Electrons at fillings 1/7, 3/10 and 4/9 of graphene's N = 3 Landau level, near a stronger dielectric

Spin-polarized electrons on the infinite plane are confined to graphene's N = 3 Landau level, with ν particles per flux quantum. Lengths are in magnetic lengths ℓ, and energies in e²/ℓ. A half-space with 9 times the host's permittivity begins at distance 1, which gives each unit charge an image −0.8. The pair potential is v(r) = 1/r − 0.8/√(r² + 4), with transform v̂(k) = 2π(1 − 0.8 exp(−2k))/k. The level's form factor is F = 1 − (5/4)x + (1/4)x² − (1/96)x³, with x = k². We bound ε, the least interaction energy per particle less the uniform mean field, in this projected model.

Bounds are rounded outwards: lower ones and their terms down, and upper ones (the trial states' energies) up. Gaps and percentages come from the printed numbers.

The guiding centres Rⱼ have a structure factor s = ⟨|Σⱼ exp(ik·Rⱼ)|²⟩/N ≥ 0, averaged over angles and without the mean density's peak. Write x = k² and [f] = ∫s f exp(−x/2) dx. A particle has on average aₘ = 2ν − 2(−1)ᵐ + [Lₘ] ≥ 0 partners of relative angular momentum m, with Laguerre's Lₘ(x). The statistics make aₘ = 0 for even m. With U = (1 − (5/4)x + (1/4)x² − (1/96)x³)² v̂/(4π), ε = ε₀ + [U]/2, where ε₀ = −½∫U exp(−x/2) dx = −0.19910, rounded down. Since s ≥ 0, any W ≤ U has [W] ≤ [U]. A certificate is a W whose moment the constraints bound from below. Interval arithmetic proves each inequality for all x > 0.

Those are the pair constraints. For three-fermion operators O, ⟨O†O + OO†⟩ ≥ 0 gives matrix conditions on the same unknowns. T2 is for a pair with odd m and a hole with angular momentum j about it, up to some m + j. Its diagonal is aₘ/4 + [ψ] ≥ 1, where ψ = 2(i!/(i + l)!) xˡ Lᵢ⁽ˡ⁾(x)² exp(−x/2), i = min(m, j) and l = |m − j|. T1 is for three particles, up to some total angular momentum, and starts with 3a₁ + a₃ ≥ 16 − 16/(3ν).

ν = 1/7.
W = 0.0735L₀ + 0.0004L₁ + 0.0278L₂ + 0.0203L₃ + 0.0392L₄ + 0.0373L₅ + 0.0203L₆ + 0.0048L₇ = 0.2236 − 0.6156x + 1.1022x²/2 − 1.1241x³/6 + 0.6982x⁴/24 − 0.2599x⁵/120 + 0.0539x⁶/720 − 0.0048x⁷/5040 ≤ U

x | 0.5 | 1.1 | 2 | 4.2 | 7 | 9.8 | 15
U | 0.1084 | 0.0032 | 0.1146 | 0.0901 | 0.1618 | 1.393 | 1.443
W | 0.0319 | 0.0031 | 0.0988 | 0.0899 | 0.1282 | 1.391 | 0.7584

So [W] = 0.196 − 0.4472ν + 0.0004a₁ + 0.0203a₃ + 0.0373a₅ + 0.0048a₇, and ε ≥ −0.19910 + 0.06605 = −0.13305.

ν = 3/10. Use T2 for m = 3 and j = 2, with ψ = (2/3)x(3 − 3x + (1/2)x²)² exp(−x/2). The optimum with pair constraints alone violates it, with a₃/4 + [ψ] = 0.877.
W = 0.05316L₀ + 0.01836L₂ + 0.0179975L₃ + 0.03081L₄ + 0.0256L₅ + 0.01269L₆ + 0.00142L₇ + 0.02399ψ = 0.1600375 − 0.4280325x + 0.7333825x²/2 − 0.7007375x³/6 + 0.39886x⁴/24 − 0.13156x⁵/120 + 0.02263x⁶/720 − 0.00142x⁷/5040 + 0.02399ψ ≤ U

x | 0.5 | 1 | 2 | 4.9 | 7 | 10.1 | 15
U | 0.1084 | 0.00005 | 0.1146 | 0.0271 | 0.1618 | 1.554 | 1.443
W | 0.0405 | −0.0001 | 0.0810 | 0.0271 | 0.1580 | 1.554 | 1.432

So [W] = 0.163995 − 0.320075ν + 0.012a₃ + 0.0256a₅ + 0.00142a₇ + 0.02399(a₃/4 + [ψ] − 1), and ε ≥ −0.19910 + 0.03398 = −0.16512.

ν = 4/9. Use T2 for m = 1 and j = 1, with ψ = 2(1 − x)² exp(−x/2). The optimum with pair constraints alone violates it, with a₁/4 + [ψ] = 0.826.
W = 0.03564L₀ + 0.00912L₁ + 0.01535L₂ + 0.02153L₄ + 0.02407L₅ + 0.01298L₆ + 0.00153L₇ + 0.03648ψ = 0.12022 − 0.33488x + 0.61206x²/2 − 0.63997x³/6 + 0.39013x⁴/24 − 0.13408x⁵/120 + 0.02369x⁶/720 − 0.00153x⁷/5040 + 0.03648ψ ≤ U

x | 0.5 | 1 | 2 | 4 | 5.4 | 7 | 13
U | 0.1084 | 0.00005 | 0.1146 | 0.1095 | 0.0021 | 0.1618 | 2.346
W | 0.0311 | −0.0001 | 0.0745 | 0.0867 | 0.0021 | 0.1371 | 2.346

So [W] = 0.13804 − 0.24044ν + 0.02407a₅ + 0.00153a₇ + 0.03648(a₁/4 + [ψ] − 1), and ε ≥ −0.19910 + 0.01558 = −0.18352.

Upper bounds come from Hartree–Fock states. Uniform occupation gives νε₀, and each density wave adds its direct energy less its exchange. Each crystal starts as named and is iterated towards self-consistency, which changes its pattern where marked.

State | ν = 1/7 | ν = 3/10 | ν = 4/9
uniform occupation | −0.0284 | −0.0597 | −0.0884
stripes | −0.0970 (period 6.4) | −0.1317 (period 6.5) | −0.1513 (period 6.7)
triangular Wigner crystal | −0.1162 | −0.1024 | −0.1230
triangular crystal of 2-particle bubbles | −0.0930 | −0.1376 | −0.1333
triangular crystal of 3-particle bubbles | −0.1076 (relaxed to another pattern) | −0.1380 | −0.1493
triangular crystal of 4-particle bubbles | – | −0.1161 | −0.1490
triangular crystal of 5-particle bubbles | – | −0.0890 | −0.1416

Optimized lower bounds follow, first from the pair constraints up to a given m, and last with one group of them left out.

Constraints | ν = 1/7 | ν = 3/10 | ν = 4/9 | Time
s ≥ 0 alone | −0.1991 | −0.1991 | −0.1991 | –
m ≤ 1 | −0.1991 | −0.1991 | −0.1991 | 0.2 s
m ≤ 3 | −0.1991 | −0.1991 | −0.1991 | 0.2 s
m ≤ 5 | −0.1755 | −0.1879 | −0.1950 | 0.1 s
m ≤ 7 | −0.1329 | −0.1660 | −0.1856 | 0.08 s
m ≤ 11 | −0.1275 | −0.1653 | −0.1840 | 0.2 s
m ≤ 15 | −0.1274 | −0.1653 | −0.1840 | 0.2 s
m ≤ 19 | −0.1273 | −0.1653 | −0.1840 | 0.2 s
pairs and T1 to 15 | −0.1273 | −0.1653 | −0.1724 | 0.3 s
pairs and T2 to 4 | −0.1273 | −0.1644 | −0.1824 | 0.2 s
pairs and T2 to 10 | −0.1273 | −0.1594 | −0.1727 | 0.5 s
pairs and T1 to 15 and T2 to 16 | −0.1270 | −0.1590 | −0.1692 | 1.7 s
m ≤ 19 without the statistics' zeros | −0.1274 | −0.1654 | −0.1851 | –
m ≤ 19 without aₘ ≥ 0 | −0.1974 | −0.1977 | −0.1980 | –

With gaps relative to the best trial state's gain over uniform occupation:
At ν = 1/7, −0.1270 ≤ ε ≤ −0.1162 (12%); T1 and T2 close 2.7% of the gap that pairs leave.
At ν = 3/10, −0.1590 ≤ ε ≤ −0.1380 (27%); T1 and T2 close 23% of the gap that pairs leave.
At ν = 4/9, −0.1692 ≤ ε ≤ −0.1513 (28%); T1 and T2 close 45% of the gap that pairs leave.

The first amplitudes at the relaxations' optima are uncertified, and 0 means under 0.0005.

m | 1 | 3 | 5 | 7
pseudopotential Vₘ | 0.145 | 0.130 | 0.123 | 0.0713
ν = 1/7: aₘ with pair constraints | 0 | 0 | 0 | 0
with T1 and T2 | 0 | 0 | 0 | 0
in the best trial state | 0.0006 | 0.01 | 0.10 | 0.39
ν = 3/10: aₘ with pair constraints | 1.22 | 0 | 0 | 0
with T1 and T2 | 1.26 | 0.06 | 0 | 1.20
in the best trial state | 1.50 | 0.54 | 0.23 | 0.62
ν = 4/9: aₘ with pair constraints | 2.11 | 0.59 | 0 | 2.57
with T1 and T2 | 1.75 | 1.05 | 0.50 | 2.52
in the best trial state | 1.87 | 1.08 | 1.17 | 1.52